8 + 1 unequal charges on the sphere S² with the Yukawa repulsion exp(−2r)/r

9 classical particles lie on the unit sphere in ℝ³: 8 of kind A with charge q = 1 and 1 of kind B with charge q = 6. A pair at chord distance r has the energy qq′ times exp(−2r)/r. Enclose the lowest total energy E₀.

Bounds are rounded outwards (lower ones down, upper ones up). Unless stated otherwise, gaps come from the printed bounds.

Write exp(−2r)/r as f(t), with t = x·y = 1 − r²/2. The zonal polynomials of S² are P₁ = t, P₂ = (3t² − 1)/2, P₃ = (5t³ − 3t)/2, P₄ = (35t⁴ − 30t² + 3)/8, … By the addition theorem, Σ_ij z_i z_j P_k(t_ij) ≥ 0 for any weights z.

First take z = q. Then any h = Σ c_k P_k ≤ f with c₁, c₂, … ≥ 0 gives E₀ ≥ [196c₀ − 44h(1)]/2, as Σq = 14 and Σq² = 44. That is the Delsarte–Yudin problem for M = 49/11 ≈ 4.455 equal particles. If their low multipoles vanished, a particle's partners would have Σ t^j = M⟨t^j⟩ − 1, with the uniform average ⟨t^j⟩, that is −1, 0.4848, −1, … The best h of degree m touches f at the nodes t of their Gauss or Radau rule, with weights w, and proves 22 Σ w f. The table uses the unrounded t and w.
m | t (w) | f(t) | lower bound
1 | −11/38 (3.45) | 0.02508 | 1.90
2 | −1 (0.35), −0.210 (3.11) | 0.009158, 0.02864 | 2.02

A single h touches f at the same t for all pairs, whatever their charges. Instead give pairs of the kinds a and b their own h_ab = c_ab + Σ G_k[a, b] P_k ≤ f. If the matrices G_k are positive semidefinite, each multipole term T_k = ½ Σ_ij q_i q_j G_k[a_i, a_j] P_k(t_ij) is nonnegative, and E is a constant plus Σ_pairs qq′(f − h_ab) + Σ T_k. A certificate of degree 3, checked in interval arithmetic, is
h_AA = 0.087868 + 0.15494 P₁ + 0.1072 P₂ + 0.04525 P₃
h_AB = 0.053067 + 0.06744 P₁ + 0.02447 P₂ + 0.00094 P₃
The lone B has no pair of its own, and G_k[B, B] = 0.02936, 0.00559, 0.00002. The G_k pass an exact positivity test, with determinants 8.8×10⁻⁷, 4.7×10⁻⁷, 2.1×10⁻⁸. The constant is qq′c_ab for each pair, less ½q² Σ_k G_k[a, a] for each particle:
E₀ ≥ 28 × 0.087868 + 48 × 0.053067 − 4 × 0.30739 − 18 × 0.03497 = 3.1485.

Semidefinite programs give the best certificates. The middle columns are the dual optimum's nearest shell with at least 0.05 partners, as t (partners), and are uncertified.
degree | A around A | A around B | lower bound | seconds
1 | −0.006 (7) | −0.346 (8) | 2.25 | 0.07
2 | 0.275 (5.51) | −0.258 (6.93) | 2.857 | 0.09
3 | 0.397 (4.19) | −0.159 (6.41) | 3.149 | 0.1
4 | 0.423 (3.79) | −0.062 (5.27) | 3.2354 | 0.2
7 | 0.424 (3.79) | −0.063 (5.27) | 3.2357 | 0.3
14 | 0.425 (3.78) | −0.065 (5.29) | 3.2357 | 0.6

The best of 800 numerical descents (point group C2v) has its nearest pairs in these ranges (up to four in a row).
pairs | t (partners) | energy of all such pairs
A around A | 0.51 (1.25), 0.43 to 0.42 (1.5), 0.31 (1), −0.4 to −0.42 (1.5) | 1.9158
A around B | −0.02 (4), −0.36 (2), −0.87 (2) | 1.3650
So 3.2357 ≤ E₀ ≤ 3.2808. Relative to the upper bound, the gap is 38% with a single h of degree 2, and with matrices 31% at degree 1, 13% at 2, 4.0% at 3, 1.4% at 4, 1.4% at 7 and 1.4% at 14.

From unrounded values, the last gap comes from f − h on AA pairs (29%), f − h on AB pairs (22%), T₂ (21%), T₄ (11%) and other terms, each no larger (17% in all). In the degree-14 certificate, the top eigenvectors of G₁, G₂, …, times the charges, weight a B 2.56, 1.25, −0.15, −1.41 times as much as an A, against the charge ratio 6.